Bosons with frustrated hopping on the triangular tube at filling 1

Each site of the infinite triangular tube (three legs, joined by a triangle of rungs at every step) holds any number of bosons, n = b†b. A site has 2 leg bonds and 2 rung bonds.
H = Σ_leg K_ij + Σ_rung K_ij + Σ u_i, with K_ij = b_i†b_j + h.c. and u = 5n(n − 1).
Bound e, the lowest energy per site at mean density ⟨n⟩ = 1.

Bounds and percentage ranges are rounded outwards (lower ends down, upper ends up). Gaps and other percentages come from the printed numbers.

Anderson's bound writes H as a sum of overlapping cluster Hamiltonians h, each at least its lowest level. Single bonds need no chemical potential here. Each h conserves N = Σ n, so small N can be diagonalized (levels at or near the minimum are rounded down, to certified floors). For the tail of large N, h is bounded by a sum of one-site floors, since ±K_ij ≤ n_i + n_j.
A leg bond has h = K₁₂ + ¼(u₁ + u₂). On |0, 2⟩, |1, 1⟩, |2, 0⟩ it is [5/2, √2, 0; √2, 0, √2; 0, √2, 5/2]. For N = 0…2 the lowest levels are 0, −1, −1.1085. For whole n the floor is 1.25n² − 2.25n ≥ n − 2 on each end, so h ≥ N − 4, which is at least −1 from N = 3 on.
A rung bond has the same h as a leg bond.
So e ≥ −1.1085 − 1.1085 ≥ −2.217.

For the star of bonds around a site, let h be 0.62u − 1.72n at the centre, plus the mean of 0.19u − 0.1n + K over its 2 leg neighbours, plus the mean of 0.19u − 0.09n + K over its 2 rung neighbours. For N = 0…9 the lowest levels are 0, −2.187, −2.814, −3.216, −3.429, −3.4364, −3.175, −2.673, −1.951, −1.009. For whole n the floor is 3.1n² − 6.82n ≥ n − 4.72 on the centre, 0.475n² − 1.025n ≥ n − 2.15 on each of 2 tips and 0.475n² − 1.02n ≥ n − 2.14 on each of 2 tips, so h ≥ N − 13.3, which is at least −3.3 from N = 10 on. The stars add up to H with u replaced by u − 1.91n, so e ≥ 1.91 − 3.4364 ≥ −1.527.

Trial states bound e from above. The best Gutzwiller product of one-site states that was found has probabilities P(0), P(1), … ≈ 0.125, 0.754, 0.118, 0.003, <0.001, … with |⟨b⟩| = 0.76; its phases are optimized over a 6-site cell. From its unrounded amplitudes, on-site energy 1.274 and hopping −1.741 give e ≤ −0.467. Products of clusters of 2 sites, holding 1/2 of the leg bonds, give −0.519. Matrix-product states of bond dimension 2, 4, 8 and 12 give −0.515, −0.647, −0.713 and −0.747.

In the table, a cluster's bonds first have equal weights within a class, each with its share of its ends. Then each u, n and bond gets its own weight. The chemical potential is optimized for every entry. Sectors up to the listed N (lower for a row's smaller clusters) are certified one by one. A star's rim is the bonds among its tips. Gaps from the reweighted bounds to −0.747 are relative to T = 1.49, the size of the hopping energy in the matrix-product state.
clusters | sites | N ≤ | states in the largest sector | e ≥ (equal) | e ≥ (reweighted) | gap | seconds
bonds | 2, 2 | 24 | 25 | −2.217 | −2.217 | 99% | 0.2
pairs of adjacent bonds of one class | 3, 3 | 6 | 28 | −1.858 | −1.822 | 72% | 0.1
triangles + leg bonds | 3, 2 | 6 | 28 | −1.555 | −1.467 | 48% | 0.09
4-rings | 4 | 8 | 165 | −1.683 | −1.683 | 63% | 0.08
stars | 5 | 9 | 715 | −1.549 | −1.527 | 52% | 0.9
stars with their rims | 5 | 14 | 3060 | −1.142 | −1.019 | 18% | 23
sections 2 sites long | 6 | 11 | 4368 | −1.091 | −1.091 | 23% | 17

Once averaged over the lattice's symmetries, a state has the same ⟨n⟩, ⟨u⟩ and ⟨K⟩ throughout each class, and reweighting exploits that. The optimum of the equally weighted stars with their rims has these uncertified averages:
part | averages | its best share of the class's u or K
α: 1 site of degree 4 | ⟨n⟩ = 1.00, ⟨u⟩ = 1.22 | 0.70
β: 2 sites of degree 1 | ⟨n⟩ = 1.00, ⟨u⟩ = 0.95 | 0.24
γ: 2 sites of degree 2 | ⟨n⟩ = 1.00, ⟨u⟩ = 0.46 | 0.06
2 leg bonds α–β | ⟨K⟩ = −1.41 | 1.00
2 rung bonds α–γ | ⟨K⟩ = −0.58 | 0.78
1 rung bond γ–γ | ⟨K⟩ = −0.75 | 0.22
After reweighting, ⟨u⟩ = 0.90 to 0.91 on sites, ⟨K⟩ = −1.22 on leg bonds and ⟨K⟩ = −0.71 on rung bonds. Leaving the weights of n, of u or of the bonds unoptimized gives −1.073, −1.140 or −1.074. With all weights free, also making equivalent sites agree on every P(n) up to n = 4 gives −1.010. Thus −1.010 ≤ e ≤ −0.747, and the Gutzwiller bound is too high by 18% to 37% of T.

With the hopping scaled by s, using reweighted stars with their rims:
s | e ≥ | Gutzwiller e ≤ | its largest |⟨b⟩|
1/4 | −0.058 | 0.000 | 0
1/2 | −0.251 | 0.000 | 0
3/4 | −0.581 | −0.106 | 0.59
5/4 | −1.536 (limited by the tail) | −0.949 | 0.83
3/2 | −2.107 (limited by the tail) | −1.499 | 0.87
2 | −3.356 (limited by the tail) | −2.709 | 0.92
As e is concave in s, the true hopping energy at s = 1 is at least (−3.356 + 0.747)/1 = −2.609 and at most (−0.747 + 0.251)/0.5 = −0.992.